Temple and Schur bounds for Ni₂Cu₂ as a butterfly

Sites 1, 2 are Ni²⁺ (s = 1); sites 3, 4 are Cu²⁺ (s = 1/2). H = Σ J Sᵢ·Sⱼ over 5 bonds (model values, cm⁻¹):
J = 40 on 1–3, 1–4, 2–4
J = 36 on 2–3
J = −4 on 1–2
Bound E(S), the lowest energy of total spin S, and find the ground state's spin.

Bounds are rounded outwards (lower ones down, upper ones up), and the squared elements w and the terms of Schur's sum are rounded up. Errors and differences come from the printed numbers.

With S(…) summing spins, H is H₀ = −4 S₁·S₂ + 40 S(1,2)·S(3,4) plus V = −4 S₂·S₃. If S(1,2) and S(3,4) have spins a and b, H₀ has Kambe's levels ε = −22 a(a+1) − 20 b(b+1) + 20 S(S+1) + 8. Also −4 S₂·S₃ ≥ −4×1×(1/2) = −2.

By Weyl, a sector's nth level is at least its nth ε − 2; ρ is this bound for n = 2. Its first Kambe state has ⟨H⟩ = η ≥ E, where each bond of V adds J × projection factors × the dot product of the groups it joins. V's squared elements w to other states follow from 6j symbols, and only nonzero ones are listed. Temple gives E ≥ η − Σw/(ρ − η) if η < ρ. The Schur complement gives E ≥ L if L < ρ and Σ w/(ε − 2 − L) ≤ η − L.

S = 1, 4 multiplets: (a, b) = (2, 1) at ε = −124, (1, 1) at −36, (1, 0) at 4, (0, 1) at 8.
  η = −124 − 4×(1/2)×(1/2)×(−3) = −121, and ρ = −38.
  To (1, 1) at −36: w = 4²×5/48 < 1.66667
  To (1, 0) at 4: w = 4²×5/24 < 3.33334
  Temple: E ≥ −121 − 5.00001/83 ≥ −121.0603.
  Schur: L = −121.04716 works, as 1.66667/83.04716 + 3.33334/123.04716 ≤ 0.020069 + 0.02709 = 0.047159 ≤ 0.04716.

S = 0, 2 multiplets: (a, b) = (1, 1) at ε = −76, (0, 0) at 8.
  η = −76 − 4×(1/2)×(1/2)×(−2) = −74, and ρ = 6.
  To (0, 0) at 8: w = 4²×1/2 = 8
  Temple: E ≥ −74 − 8/80 ≥ −74.1000.
  Schur: L = −74.0999 works, as 8/80.0999 ≤ 0.09988 ≤ 0.0999.

Diagonalization certifies −121.046656 ≤ E(1) ≤ −121.046655. Errors from that upper end, relative to η − E ≈ −121 + 121.046655 = 0.046655, with Schur and Ritz keeping the lowest Kambe states exactly:
  Weyl: ≥ −126 (10617%)
  Temple: ≥ −121.0603 (29%)
  1 state: ≥ −121.04716 (1.1%), ≤ −121 (100%)
  2 states: ≥ −121.04711 (0.98%), ≤ −121.0193 (59%)
  3 states: ≥ −121.046656 (<0.01%), ≤ −121.046654 (<0.01%)
Second-order perturbation theory, −121 − 1.66667/88 − 3.33334/128 ≈ −121.0450, is too high by 3.5% of η − E.

For other spins Weyl gives E(2) ≥ −46 from (2, 1), E(3) ≥ 74 from (2, 1). So S = 1 is lowest, by between −74.0999 + 121.046655 = 46.946755 and −74 + 121.046656 = 47.046656 cm⁻¹.